Using the spin of an open shell in a 2-RDM bound: 5 electrons in 6 orbitals of the radical cation of disilane

H₆Si₂⁺, the radical cation of disilane (SMILES [SiH3][SiH3], with its heavy atoms numbered from the left). Bond lengths in Å: Si1–Si2 2.69; Si2–H6, Si2–H7 1.46. We keep 5 electrons in 6 delocalized ROHF/6-31G orbitals of the doublet, named by their main parts, and freeze the other 28. Filled in the mean field: 1 = σ(Si2–H6) + σ(Si2–H7), 2 = σ(Si2–H6) − σ(Si2–H7). Half filled: 3 = σ(Si1–Si2). Empty: 4 = σ*(Si1–Si2), 5 = σ*(Si2–H6) + σ*(Si2–H7), 6 = σ*(Si2–H6) − σ*(Si2–H7).

H = Σ h_pq E_pq + ½ Σ (pq|rs)(E_pq E_rs − δ_qr E_ps), where E_pq = a_p†a_q + b_p†b_q, and a and b annihilate up and down electrons. Our bounds are for this finite model, defined by these rounded integrals, with h_pq = h_qp, (pq|rs) = (qp|rs) = (rs|pq) and all others zero. Repulsion integrals under 12 were replaced by their mean field. All energies are in millihartree.
h11 = −2256, h22 = −2062, h33 = −1632, h44 = −1363, h55 = −1580, h66 = −1439, h13 = 11, h14 = 33, h15 = −97, h26 = 15, h34 = 271, h35 = −55, h45 = 14
(11|11) = 440, (11|22) = 410, (11|33) = 276, (11|44) = 271, (11|55) = 425, (11|66) = 375, (22|22) = 415, (22|33) = 259, (22|44) = 254, (22|55) = 404, (22|66) = 386, (33|33) = 337, (33|44) = 313, (33|55) = 259, (33|66) = 268, (44|44) = 310, (44|55) = 257, (44|66) = 262, (55|55) = 436, (55|66) = 377, (66|66) = 390
(12|12) = 141, (13|13) = 29, (14|14) = 22, (15|15) = 80, (16|16) = 45, (23|23) = 12, (25|25) = 81, (26|26) = 79, (34|34) = 81, (35|35) = 16, (36|36) = 15, (45|45) = 18, (56|56) = 94
(11|13) = −20, (11|14) = −12, (11|15) = 23, (11|26) = −26, (11|34) = −77, (11|35) = 17, (22|13) = −23, (22|15) = −20, (22|26) = −32, (22|34) = −69, (22|35) = 20, (33|13) = 31, (33|14) = −20, (33|15) = 30, (33|26) = 29, (33|45) = −14, (44|13) = 21, (44|14) = −14, (44|15) = 35, (44|26) = 31, (55|13) = −29, (55|26) = −51, (55|34) = −73, (55|35) = 18, (66|13) = −13, (66|14) = −14, (66|15) = −17, (66|34) = −69, (66|35) = 17
(12|16) = −41, (12|23) = −24, (12|25) = −84, (12|36) = 29, (12|46) = −13, (12|56) = 103, (13|14) = −21, (13|26) = 20, (13|45) = −18, (14|35) = −13, (14|45) = 16, (15|26) = 53, (15|34) = −20, (15|35) = −15, (16|23) = 15, (16|25) = 52, (16|56) = −49, (23|25) = 19, (23|56) = −22, (25|36) = −21, (25|56) = −79, (26|34) = −12, (26|35) = −15, (34|45) = −13, (35|45) = −12, (36|56) = 23

How cheaply can we narrow the window on the energy E of the lowest doublet, and how much comes from its spin alone? The variational 2-RDM (two-electron reduced density matrix) lower bound, or bootstrap, is a semidefinite program. Its unknowns are the one- and two-body moments (expectation values), and it minimizes ⟨H⟩ under conditions that the true state meets. The moments that it finds, the minimizer, need not be those of any state. They can be taken real, and averaged over spin rotations and the changes of orbitals' signs that leave H unchanged. For an open shell, averaging over rotations makes the program smaller but the bound weaker. We start with the sum rules ⟨N⟩ = 5, ⟨E_pq N⟩ = 5⟨E_pq⟩ and ⟨S²⟩ = ¾, and with ⟨O†O⟩ ≥ 0 for every O that removes two electrons (the P condition), adds two (Q) or moves one (G). Our plan from the start is to take the state with Sz = S in place of the average over rotations. In the first step we compare that with some cheap conditions, and then we set a target for the gap. At each later step we try further conditions, going on to larger ones, up to a limit, if none gains much. We shortlist them by their results, and from that list keep the cheapest that meets the target, or else the cheapest that gains at least three quarters as much as the best.

For orbital 1, say, α1 = a1†a1, β1 = b1†b1, α1′ = 1 − α1, n1 = E11, m1 = 2 − n1, q1 = n1 − 1, S1 is its spin, and z1, s1 and d1 project on zero, single and double occupation. A configuration lists the number of electrons in each orbital. The upper bound comes from a truncated configuration-interaction (CI) trial state, here CISD (up to two electrons moved from 221000), at −7055.30. Its main configurations, with their weights rounded down, are 221000 97.6%, 111011 0.75%, 201020 0.45%, 201002 0.38%, 021020 0.30%, 202010 0.08%. We build several such states with the help of full CI, which is affordable here, and pick one with a small error. Full CI also guides the search, by showing how much is left to gain. Numbers are computed in floating point unless they are called proved. Proved bounds are rounded outwards. Unproved energies and gains can be off by 1 in their last digit, as we round them so that they add up. Working uses the printed numbers, an expectation value given without working uses the unrounded moments, and a 0 may be a small number rounded.

Step 1. P, Q and G give −7061.70, which leaves a gap of 6.40. We show a few of the moments, rounded, in units of 10⁻⁴. We mostly pick ones that differ a lot from the trial state's, or that a test below depends on.
moment | meaning | trial state | minimizer
d5 | orbital 5 doubly occupied | 79 | 128
z1 | orbital 1 empty | 46 | 115
m1m2 | holes in orbital 1 times holes in orbital 2 | 82 | 337
m1n5 | holes in orbital 1 times electrons in orbital 5 | 209 | 433
S3·S5 | spin correlation of σ(Si1–Si2) and orbital 5 | 0 | 41
E51² | a pair from orbital 1 to orbital 5 | −1098 | −1450
E52² | a pair from orbital 2 to orbital 5 | −1330 | −1563
Against the trial state, the minimizer changes the terms of H that move no electrons by +6.6. Among the others, it saves most on moving a pair from orbital 1 to orbital 5 (−2.8), then two electrons from orbitals 1 and 2 to σ(Si1–Si2) and orbital 6 (−2.1), then a pair from orbital 2 to orbital 5 (−1.9).

To find the numbered tests, we scan thousands of simple inequalities and equations at the minimizer, and pick a few that it breaks, favouring short ones with a large estimated gain. For contrast, we sometimes add one that it meets.

(1) The spin of σ(Si1–Si2) can couple to orbital 5 only while that holds one electron, and S3·S5 is −¾ in a singlet and ¼ in a triplet. So S3·S5 ≤ ¼ s5.
⟨¼ s5 − S3·S5⟩ = ¼(38) − 41 = −31.5, which is impossible. The trial state gives 24.1.

Erdahl's T2 condition is ⟨O†O + OO†⟩ ≥ 0 for any sum O of products of a creator followed by two annihilators. The three-body terms cancel.
(2) This tests the amplitude for moving two electrons from orbitals 2 and 5 to orbitals 1 and 6 with the T2 operators u = b1†a1b6, v = b1†a2b5 and w = a3†a1a2, writing (u,v) for ⟨u†v + vu†⟩.
(u,u) = ⟨α1β1′β6 + α1′β1β6′⟩ = ⟨½ m1 − z1 − ⅔ S1·S6⟩ = ½(255) − 115 − ⅔(5) ≈ 9.2
(v,v) = ⟨β1′α2β5 + β1α2′β5′⟩ = ⟨½ m2 − ¼ m1m2 + ¼ m1n5 − ¼ m2n5 + ⅓ S1·S2 − ⅓ S1·S5 − ⅓ S2·S5⟩ = ½(333) − ¼(337) + ¼(433) − ¼(448) + ⅓(−24) − ⅓(4) − ⅓(−8) ≈ 72
(w,w) = ⟨α1α2α3′ + α1′α2′α3⟩ = ⟨½ − ¼ m1 − ¼ m2 − ½ q3 + ¼ m1m2 + ¼ m1q3 + ¼ m2q3 + ⅓ S1·S2 − ⅓ S1·S3 − ⅓ S2·S3⟩ = 5000 − ¼(255) − ¼(333) − ½(−17) + ¼(337) + ¼(−24) + ¼(9) + ⅓(−24) − ⅓(0) − ⅓(16) ≈ 4929
(u,v) = ⟨a1†b6†b5a2⟩ = ⟨⅓ E12E65 + ⅙ E62E15⟩ = ⅓(−155) + ⅙(73) = −39.5
(u,w) = ⟨a3†b6†b1a2⟩ = ⟨⅙ E31E62 + ⅓ E61E32⟩ = ⅙(−649) + ⅓(−282) ≈ −202
(v,w) = ⟨−a3†b5†b1a1⟩ = ⟨−½ E31E51⟩ = −½(361) = −180.5
For O = 19u + 10v + w, (O,O) = 361(9.2) + 100(72) + 4929 + 380(−39.5) + 38(−202) + 20(−180.5) ≈ −10846, which is impossible. The trial state gives 6382.

T1 is like T2, but for products of three annihilators.
(3) This tests the amplitude for moving a pair from orbital 2 to orbital 5 with the T1 operators u = a1a5b5, v = a1a3b4 and w = a1a2b2.
(u,u) = ⟨α1α5β5 + α1′α5′β5′⟩ = ⟨½ m1 + d5 − ½ m1n5⟩ = ½(255) + 128 − ½(433) = 39
(v,v) = ⟨α1α3β4 + α1′α3′β4′⟩ = ⟨¼ m1 + ¼ n4 − ¼ m1q3 − ¼ m1n4 + ¼ q3n4 + ⅓ S1·S3 − ⅓ S1·S4 − ⅓ S3·S4⟩ = ¼(255) + ¼(78) − ¼(−24) − ¼(149) + ¼(−55) + ⅓(0) − ⅓(−1) − ⅓(−15) ≈ 44
(w,w) = ⟨α1α2β2 + α1′α2′β2′⟩ = ⟨1 − ½ m1 − m2 + z2 + ½ m1m2⟩ = 10000 − ½(255) − 333 + 135 + ½(337) = 9843
(u,v) = ⟨a5†b5†b4a3⟩ = ⟨½ E53E54⟩ = ½(−19) = −9.5
(u,w) = ⟨a5†b5†b2a2⟩ = ⟨½ E52²⟩ = ½(−1563) = −781.5
(v,w) = ⟨a3†b4†b2a2⟩ = ⟨½ E32E42⟩ = ½(−236) = −118
For O = 13u + 4v + w, (O,O) = 169(39) + 16(44) + 9843 + 104(−9.5) + 26(−781.5) + 8(−118) = −5113, which is impossible. The trial state gives 3567.

T2′ extends T2 by letting each of its two squares add its own single annihilators, on any of the same orbitals, to O. Braces limit O to some orbitals. Three sets in braces give the orbitals for each of O's three factors. Doublet or quartet limits O to that spin. We can ask that a few orbitals have a positive reduced density matrix, with only the electron numbers and spins that the other orbitals can complete. Its higher moments are new unknowns, shared with any other condition on those orbitals.
A condition's cost is its number of Lagrange multipliers: one for an equation or inequality, and r(r + 1)/2 for each spin block with r rows, which makes 2034 for P, Q and G. Its least eigenvalue is that of its matrix at the current minimizer, in the moments' units, with a row for each distinct product of operators. Its gain is the rise in the bound when we add it and solve again. A density matrix has a row for each allowed state. Higher moments are chosen to make the least eigenvalue as large as possible, even where kept conditions share them.
Instead of averaging over rotations, we can take the member |ψ⟩ of the multiplet with Sz = S. Its up and down moments are then separate unknowns, the sum rules say that N↑ − 3, N↓ − 2 and S₊ = Σ a_p†b_p annihilate it, and each block has one change in Sz instead of one spin.
To search for good orbitals for a type of condition, we estimate the gains of many choices, solve with up to three of the most promising, and list the best. Other candidates may just take the orbitals of a numbered test. In all we solve with 17 conditions, and list 10.
condition | cost | least eigenvalue | gain
(2) with any coefficients | 6 | −24 | 0.41
(3) with any coefficients | 6 | −29 | 0.27
density matrix of {3,5} | 15 | −16 | 0.06
T1 on {1}{2,3,5}{2,4,5} | 126 | −45 | 0.40
T2 on {1,3}†{1,2}{2,5,6} | 308 | −37 | 0.61
doublet T2 on {2,3,5,6}†{1,5}{1,6} | 406 | −27 | 0.41
T2 on {1,2,5} | 423 | −28 | 0.19
density matrix of {1,2,5,6} | 846 | −2.0 | 1.79
T2′ on {1,2,3,5,6}†{1,5}{1,2,5} | 1395 | −51 | 1.16
P, Q and G for Sz = S | 5772 | – | 2.77
Taking Sz = S gains most in this table, but we put a low cap on the others' cost. Adding all of T1 instead would gain 4.32 at a cost of 2695. As planned, we take Sz = S from now on, and the gap falls to 3.63. We set a target of 1.

Step 2.
moment | meaning | trial state | minimizer
m1m2 | holes in orbital 1 times holes in orbital 2 | 82 | 224
m2n5 | holes in orbital 2 times electrons in orbital 5 | 281 | 364
α2 − β2 | spin density of orbital 2 | 5 | 46
α3 − β3 | spin density of σ(Si1–Si2) | 9961 | 9880
E51² | a pair from orbital 1 to orbital 5 | −1098 | −1374

The negative eigenvalues of the whole T1 matrix, over spin orbitals, add up to −901 in those units, with most weight on products of the orbitals 125 (9%), 256 (7%), 134 (5%) and 124 (5%). Those of T2 add up to −5050, led by 2†15 (3%), 5†24 (3%), 5†15 (2%) and 5†25 (2%).

(4) In a doublet, the spins of σ(Si1–Si2) and σ*(Si1–Si2) are correlated equally along every axis, since 3 S3z S4z − S3·S4 has spin 2, which can't couple ½ to ½.
⟨3 S3z S4z − S3·S4⟩ = ⟨½ α3α4 − ½ β3α4 − ½ α3β4 + a3†b4†b3a4 + ½ β3β4⟩ = ½(9) − ½(26) − ½(5) + 4 + ½(0) = −7, which is impossible.

(5) X = α5 + α6 − α2′ takes integer values, so X(X − 1) ≥ 0.
⟨½X(X − 1)⟩ = ⟨α2′ − α2′α5 − α2′α6 + α5α6⟩ = 140 − 95 − 86 + 32 = −9, which is impossible. The trial state gives 0.5.

Spin-resolved P, Q and G count only the part of O|ψ⟩ whose spin equals its Sz = M ≥ 0. With O′ = [S₊, O] and O″ = [S₊, O′], its squared norm is ⟨O†O⟩ − ⟨O′†O′⟩/(2M + 2) + ⟨O″†O″⟩/(2(2M + 2)(2M + 3)). The quadrupole sum rules say that all two-body operators of spin 2 have zero expectation in a doublet.
We solve with 18 conditions, and list 12.
condition | cost | least eigenvalue | gain
(5) alone | 1 | – | 0.03
T2 on {3,4} | 116 | −5.3 | 0.01
quadrupole sum rules | 120 | – | 0.28
density matrix of {1,3,4} | 218 | – | 0.34
density matrix of {2,5,6} | 218 | – | 0.14
T1 on {1,2,5,6} | 620 | −18 | 0.39
spin-resolved Q | 786 | −6.7 | 0.05
spin-resolved P | 786 | −3.8 | 0.06
T1 on {1,2,3}{1,3,5,6}{2,3,5,6} | 2462 | −39 | 1.48
T2 on {1,2,5,6}†{1,2}{5,6} | 2624 | −14 | 0.26
T1 on {1,2,3,5,6} | 2660 | −39 | 1.53
spin-resolved G | 3294 | −15 | 0.40
We keep T1 on {1,2,3}{1,3,5,6}{2,3,5,6}, and the gap falls to 2.15.

Step 3. The unit is now 10⁻⁵.
moment | meaning | trial state | minimizer
d5 | orbital 5 doubly occupied | 787 | 938
m2n4 | holes in orbital 2 times electrons in σ*(Si1–Si2) | 40 | 816
α2 − β2 | spin density of orbital 2 | 54 | 207
α3 − β3 | spin density of σ(Si1–Si2) | 99613 | 99184
E51² | a pair from orbital 1 to orbital 5 | −10981 | −12214

The negative eigenvalues of T1 add up to −3747, led by 124 (7%), 125 (7%), 224 (6%) and 134 (6%). Those of T2 add up to −22964, led by 5†24 (4%), 2†15 (3%), 5†14 (3%) and 5†15 (3%).

(6) X = α5 + α6 − β5 takes integer values, so X(X − 1) ≥ 0.
⟨½X(X − 1)⟩ = ⟨β5 − α5β5 + α5α6 − β5α6⟩ = 1295 − 938 + 116 − 507 = −34, which is impossible. The trial state gives 39.

(7) W = 8 S5·S6 + 3 S2·S5 vanishes unless orbital 5 has an unpaired electron. If only orbital 6 has one too, W ≥ −6, and if only 2 has, W ≥ −9/4. If both have, W is 11/4 in the quartet and −25/4 or ¾ in the doublets. So W ≥ −(25/4) s5.
⟨(25/4) s5 + 8 S5·S6 + 3 S2·S5⟩ = (25/4)(779) + 8(−539) + 3(−57) ≈ 386, so it holds. The trial state gives 1078.

We solve with 18 conditions, and list 12. From a long list like this one we also drop some at random, but never the best of all.
condition | cost | least eigenvalue | gain
density matrix of {5,6} | 26 | – | 0.00
(6) for every choice of orbitals | 30 | – | 0.00
quadrupole sum rules | 120 | – | 0.14
(7) for every choice of orbitals | 120 | – | 0.00
density matrix of {2,5,6} | 218 | – | 0.08
spin-resolved Q | 786 | −29 | 0.01
spin-resolved P | 786 | −27 | 0.02
density matrices of {1,3,4}, {2,5,6}, {3,4,5} and {4,5,6} | 872 | – | 0.23
T1 on {1,2,3,4,5} | 2660 | −196 | 0.30
spin-resolved G | 3294 | −51 | 0.14
all of T1 | 8610 | −270 | 1.41
T2 on {1,2,4,5,6}†{1,2,5}{4,5,6} | 17390 | −127 | 0.20
We keep all of T1, and the gap falls to 0.74.

That meets the target. All three spin-resolved conditions and the quadrupole sum rules, in place of our additions, would leave 2.86. Leaving out each addition in turn would lose 0.00 and 1.41. So T1 on {1,2,3}{1,3,5,6}{2,3,5,6}, the costliest that the target can spare, could now be dropped, which would save 2462 and leave a gap of 0.74. For comparison, P, Q and G for Sz = S would leave 0.46 with all of T2′ at a cost of 109632.

For the conditions that we kept, the Lagrange multipliers write H as a constant plus terms with nonnegative expectation values (a sum-of-squares certificate, too long to print). Rounding them and the trial state, checking in exact arithmetic and rounding the result outwards proves −7056.05 ≤ E ≤ −7055.30.
Evaluating the certificate in the trial state shows where the remaining gap is, rounded so as to add up: 0.10 in P, 0.04 in Q, 0.28 in G and 0.32 in all of T1. The other condition has under 0.01. Full CI gives −7055.74, so 0.44 of the gap is the trial state's own error.